Weighted clusters for the spin-1/2 ring-exchange model on the J₁–J₂ face-centred cubic lattice, J = (1, 0.5), K = −0.2

Spins 1/2 sit on the infinite J₁–J₂ face-centred cubic lattice. Its 3D cell has one site (A), and A(1,0,0) is A shifted by (1,0,0) cells. Each cell's nine bonds form two symmetry classes:
class 1, J₁ = 1: A–A(1,0,0), A–A(0,1,0), A–A(0,0,1), A–A(1,−1,0), A–A(1,0,1), A–A(0,1,1) (first neighbours, making a connected net)
class 2, J₂ = 0.5: A–A(1,1,1), A–A(1,−1,1), A–A(1,−1,−1) (second neighbours, making separate nets)
H = Σ J Sᵢ·Sⱼ + K Σ R counts each bond once, with K = −0.2 and ħ = 1. Each cell has a term R on the rings A–A(0,0,1)–A(0,1,1)–A(1,0,1), A–A(0,0,1)–A(1,0,1)–A(0,1,1), A–A(0,1,1)–A(0,0,1)–A(1,0,1), A–A(1,−1,0)–A(1,0,0)–A(1,0,1), A–A(1,−1,0)–A(1,0,1)–A(1,0,0) and A–A(1,0,0)–A(1,−1,0)–A(1,0,1). It is the cyclic permutation of the four spins plus its inverse. Bound the ground-state energy per site, e.

Bounds are rounded outwards (lower ones down, upper ones up), and a tiny safety margin can shift even round values. Unless stated otherwise, gaps and percentages come from the printed numbers.

Let c₁, c₂ be the means of ⟨S·S⟩ over each class and r that of ⟨R⟩ over the rings. Then e = 6c₁ + 1.5 c₂ − 1.2 r. One bond has S·S = −3/4, 1/4 at total spin 0, 1, with levels −0.75, 0.25 in class 1; −0.375, 0.125 in class 2. R lies between −2 and 2. Term by term, e ≥ −6 × 0.75 − 3 × 0.375 − 6 × 0.4 = −8.0250.

Any state bounds e from above. These repeat a unit along the given cell vectors, perhaps with commuting or disjoint gates on top, so that interval arithmetic can evaluate them on the infinite lattice.
optimized unit | repeated by | e ≤
eight unentangled spins | (2,0,0) (1,0,2) (1,−2,0) | −0.85 + 10⁻⁶
one 8-site cluster | (2,0,0) (1,0,2) (1,−2,0) | −0.8603
one 8-site cluster joined by two 4-site gates | (2,0,0) (1,0,2) (1,−2,0) | −0.8625

For Anderson's cluster bound, spread one cell's total couplings, 6 for c₁, 1.5 for c₂ and −1.2 for r, over the matching terms in a cluster, to make an operator W. Averaged over its symmetry copies, ⟨W⟩ = e in the ground state, so e ≥ λ for its lowest eigenvalue λ. The weights can be tuned, and other terms added with weights that cancel over equivalent places, since neither changes that average. These are six of 48 clusters tried with tuned weights, each the best trade-off of bound and simplicity in its size range, except V, picked as a weaker contrast:
I, a class-1 tetrahedron with three of its 36 neighbours: A, A(1,0,0), A(0,1,0), A(0,0,−1), A(0,1,1), A(0,1,−1), A(0,−1,−1)
II, a 5-site simplex with four of its 38 neighbours: A, A(1,0,0), A(0,0,−1), A(1,−1,0), A(0,−1,−1), A(0,1,0), A(0,−1,0), A(1,0,1), A(−1,0,−1)
III, a class-1 tetrahedron with six of its 36 neighbours and one further site: A, A(1,0,0), A(0,1,0), A(0,0,−1), A(−1,1,0), A(−1,0,−1), A(−1,1,−1), A(−2,1,−1), A(0,1,1), A(0,1,−1), A(0,−1,−1)
IV, a class-1 tetrahedron with nine of its 36 neighbours: A, A(1,0,0), A(0,1,0), A(0,0,−1), A(0,1,1), A(0,1,−1), A(0,−1,−1), A(1,1,0), A(1,−1,0), A(1,0,1), A(1,0,−1), A(1,1,1), A(1,−1,−1)
V, A with twelve of its 18 neighbours: A, A(1,0,0), A(−1,0,0), A(0,1,0), A(0,−1,0), A(0,0,1), A(0,0,−1), A(1,−1,0), A(−1,1,0), A(1,0,1), A(−1,0,−1), A(0,1,1), A(0,−1,−1)
VI, a class-1 tetrahedron with twelve of its 36 neighbours: A, A(1,0,0), A(0,1,0), A(0,0,−1), A(1,1,0), A(1,−1,0), A(−1,1,0), A(1,0,1), A(1,0,−1), A(−1,0,−1), A(0,1,1), A(0,1,−1), A(0,−1,−1), A(1,1,1), A(1,−1,−1), A(−1,1,−1)

The table has certified lower bounds on e, with the number of free weights in brackets. The gap is from a row's best bound to the best trial state's energy, relative to 0.5625, that state's depth below the infinite-temperature energy −0.3.
cluster | sites | bonds by class | equal weights | tuned weights | added pair terms | added four-site terms | gap | seconds
I | 7 | 12+3 | −3.3939 | −1.5780 (2) | none free | none free | 127% | <0.1
II | 9 | 20+6 | −1.5315 | −1.4768 (4) | none free | −1.4469 (17) | 104% | 0.4
III | 11 | 27+6 | −1.4949 | −1.3470 (9) | −1.3317 (13) | −1.2942 (123) | 77% | 18
IV | 13 | 36+9 | −1.9790 | −1.2626 (9) | −1.2528 (13) | not run | 69% | 2
V | 13 | 36+12 | −1.3476 | −1.3444 (1) | none free | −1.3444 (4) | 86% | 0.7
VI | 16 | 48+12 | −1.5447 | −1.2212 (4) | −1.2211 (5) | not run | 64% | 19
On VI, tuned weights close 47% of the gap from −1.5447 and added pair terms 0.015%.

Number the sites of IV from 1 to 13. Each row's terms share its weight evenly.
for | terms | equal weight | mean in a ground state of that W | tuned weight
c₁ | 1–2, 2–3, 2–4 | 0.5 | 0.233 | 1.338
c₁ | 1–3, 1–4, 3–4 | 0.5 | 0.214 | 0.087
c₁ | 1–5, 1–7, 3–5, 3–6, 4–6, 4–7 | 1 | −0.350 | −0.161
c₁ | 1–9, 1–10, 3–8, 3–12, 4–11, 4–13 | 1 | 0.115 | 1.458
c₁ | 2–8, 2–9, 2–10, 2–11, 2–12, 2–13 | 1 | 0.073 | 2.672
c₁ | 5–10, 5–12, 6–8, 6–11, 7–9, 7–13 | 1 | −0.150 | −0.064
c₁ | 8–11, 9–13, 10–12 | 0.5 | −0.264 | −0.1
c₁ | 8–12, 9–10, 11–13 | 0.5 | 0.215 | 0.77
c₂ | 1–12, 1–13, 3–10, 3–11, 4–8, 4–9 | 1 | 0.013 | 0.139
c₂ | 2–5, 2–6, 2–7 | 0.5 | −0.328 | 1.361
r | 4–1–2–3, 4–1–3–2, 4–3–1–2 | −0.3 | 1.812 | −0.052
r | 1–2–9–10, 1–9–2–10, 1–9–10–2, 3–2–8–12, 3–2–12–8, 3–8–2–12, 4–11–13–2, 4–13–2–11, 4–13–11–2 | −0.9 | 1.301 | −1.148
Equal weights let c₁ be −0.350 on 1–5 but 0.233 on the equivalent 1–2. Tuning gives these two terms the weights −0.027 and 0.45, and both means become −0.021 in a mixture of the tuned W's lowest states. For total Sᶻ = 3/2, 5/2, 7/2, 9/2, 11/2, W's lowest levels are −1.2626, −1.2626, −1.2626, −1.2279, −1.1690, and no other sector goes below the least of them. With these rounded weights, interval Cholesky factorization proves W ≥ −1.2627, so e ≥ −1.2627. The table's −1.2626 comes from a separate certificate, with the weights tuned to seven decimals.

That optimum still tells apart operators that the lattice makes equivalent. Added terms equalize the sets (a) and (b) in turn.
set | added terms | mean just before its turn | weight
(a) | S·S on 5–6, 5–7, 6–7 | 0.249 | 0.4165
(a) | S·S on 8–9, 10–11, 12–13 | 0.211 | −0.4165
(b) | S·S on 1–6, 3–7, 4–5 | −0.057 | −0.0781
(b) | S·S on 1–8, 1–11, 3–9, 3–13, 4–10, 4–12 | −0.019 | 0.0366
(b) | S·S on 5–8, 5–9, 6–12, 6–13, 7–10, 7–11 | −0.032 | −0.0505
(b) | S·S on 8–10, 8–13, 9–11, 9–12, 10–13, 11–12 | −0.008 | 0.092
The twelve earlier weights are now 1.3805, 0.0779, −0.1233, 1.4331, 2.6409, −0.0748, −0.0957, 0.7614, 0.0735, 1.4265, −0.0676, −1.1324. With this rounding, W ≥ −1.2528, so e ≥ −1.2528, a gain of 0.0099. With unrounded weights, the two steps bring 76% and 24% of the gain.

The best lower bound is the table's entry for VI with added pair terms, whose certificate isn't printed. So −1.2211 ≤ e ≤ −0.8625, which is 0.0125 to 0.3711 below the unentangled state's −0.85.
uncertified mean | optimum of cluster VI | best trial state | difference × coefficient in e
c₁ | −0.0225 | −0.0059 | 0.0996
c₂ | −0.3300 | −0.1738 | 0.2343
r | 0.4924 | 0.4718 | 0.0247
The last column adds up to 0.3586, which is cluster VI's gap.

Retuning cluster IV, without added terms, at other values of K gives these bounds, beside its uncertified means:
K | e ≥ | c₁ | c₂ | r
−0.8 | −7.7251 | 0.25 | 0.25 | 2.00
−0.6 | −5.3251 | 0.25 | 0.25 | 2.00
−0.4 | −2.9251 | 0.25 | 0.25 | 2.00
0 | −0.8461 | −0.11 | −0.13 | −0.33
0.2 | −1.4789 | −0.09 | −0.14 | −0.59
0.6 | −2.9633 | −0.09 | −0.09 | −0.64
Used as a trial state at another K, the original ground state has energy e + (6r)(K + 0.2), which can't be below that row's bound. Since e ≤ −0.8625, K = 0 gives r ≥ (−0.8461 + 0.8625)/1.2 ≥ 0.013 and K = −0.4 gives r ≤ (−2.9251 + 0.8625)/(−1.2) ≤ 1.719.